A random-field ferromagnet on the triangular lattice, repeating every 20 sites

The infinite triangular lattice consists of the integer points (x, y), with metric R² = x² + xy + y². Spins σ = ±1 have H = −Σ J σσ′ − Σ η σ, with bonds on the pairs at R² = 1. The couplings have periods (5,0) and (0,4). Counting x from 0 along each row, the rows y = 0 to 3 of a cell are abcde, fghij, klmno, pqrst. Two letters name a bond, which may cross into the next cell. Unless listed, J = 1 and η = 0.

Sample 1: η = −3 on j, k; η = 3 on f; η = −4 on p; η = 4 on a, b, h; η = −5 on m, n, t; η = −6 on q.
Sample 2: η = −2 on p; η = −3 on o; η = 3 on b, e, j, q, s; η = −5 on h, n; η = −6 on a; η = 6 on c.
Sample 3: η = 1 on i; η = 3 on q, r; η = −4 on h; η = −5 on t; η = 5 on e, p; η = −6 on b, l; η = 6 on a, m.
Sample 4: η = −1 on e; η = −2 on n; η = 2 on k, l; η = −3 on b; η = −4 on c, r; η = −5 on a; η = −6 on h, p, q; η = 6 on f.

Bound each sample's ground-state energy per cell, E₀, over all configurations of the infinite lattice.

Per cell, E = −S + 2W, where S is the sum of the strengths |J| and |η|, and W is that sum over the broken (positive) terms. A path of bonds between opposite fields, written [a…b], must break a bond or an end's field. If such paths are weighted so that those through each term add to at most its strength, their total weight is at most W. Those tried here repeat no letter and have at most 6 terms.

Sample 1 has S = 106. Its shortest candidates have 3 terms ([aj], [ap], [aq], [bq], [fj], [fk], [hm]), and the best weights give W ≥ 7. Breaking aj, ap, aq, bq, fj, fk, hm in every cell would pay for these, but gives [aej] no break. Allowing up to 4, 5 terms (53, 272 candidates) gives 14, 15.
The certificate puts weight 1 on [ap], [aq], [aj], [bq], [fk], [fj], [hm], [aet], [bgk], [brm], [fon], [hdt], [hlq], [him], [bcst]. So E₀ ≥ −106 + 2·15 = −76.
Setting σ = −1 on the whole cell breaks a, b, f, h (a single letter is a field), so W = 15 and E₀ = −76. The shortest paths proved 47% of W.

Sample 2 has S = 102. Its shortest candidates have 3 terms ([ab], [ae], [aj], [aq], [ch], [ep], [jn], [jo], [ns], [os], [pq]), and the best weights give W ≥ 11. Breaking ab, ae, aj, aq, ch, ep, jn, jo, ns, os, pq in every cell would pay for these, but gives [afb] no break. Allowing up to 4, 5 terms (59, 270 candidates) gives 19, 21.
The certificate puts weight 1 on [aq], [aj], [ae], [ch], [ep], [jo], [jn], [ns], [pq], [afb], [abc], [bgh], [brn], [cso], [cdh], [eih], [nmq], [apts], [crmh], [cgfo], [nids]. So E₀ ≥ −102 + 2·21 = −60.
Setting σ = +1 on the whole cell breaks a, h, n, o, p, so W = 21 and E₀ = −60. The shortest paths proved 52% of W. A ground state can break terms with spare strength only at zero density, and here these are bq, de, dt, ej, et, fj, fk, gk, gl, hl, ij, im, kl, ko, kp, kt, lm, lp, lq, no, ot, qr, rs.

Sample 3 has S = 110. Its shortest candidates have 3 terms ([ab], [bq], [br], [et], [hi], [hm], [lm], [lp], [lq], [pt]), and the best weights give W ≥ 10. Breaking ab, bq, br, et, hi, hm, lm, lp, lq, pt in every cell would pay for these, but gives [afb] no break. Allowing up to 4, 5, 6 terms (55, 254, 1146 candidates) gives 16, 19, 20.
The certificate puts weight 1 on [ab], [bq], [et], [hm], [hi], [lq], [lp], [lm], [pt], [afb], [brm], [bcr], [edh], [rst], [bgkp], [ejot], [midt], [ajfgl], [hcsnm], [lkonr]. So E₀ ≥ −110 + 2·20 = −70.
Setting σ = +1 only on a, e, i, j, m, n, p, q, r breaks ab, af, bq, br, cr, de, di, et, fj, hi, hm, jo, kp, lm, lp, lq, no, ns, pt, rs, so W = 20 and E₀ = −70. The shortest paths proved 50% of W.

Sample 4 has S = 107. Its shortest candidates have 3 terms ([af], [bf], [hl], [kp], [lp], [lq]), and the best weights give W ≥ 5. Breaking af, bf, kp, l in every cell would pay for these, but gives [ajf] no break. Allowing up to 4 terms (52 candidates) gives 10.
The certificate puts weight 1 on [af], [bf], [hl], [lq], [bgf], [fkp], [fon], [fjn], [ktp], [klp]. So E₀ ≥ −107 + 2·10 = −87.
Setting σ = −1 on the whole cell breaks f, k, l, so W = 10 and E₀ = −87. The shortest paths proved 50% of W.

All this took 3 s.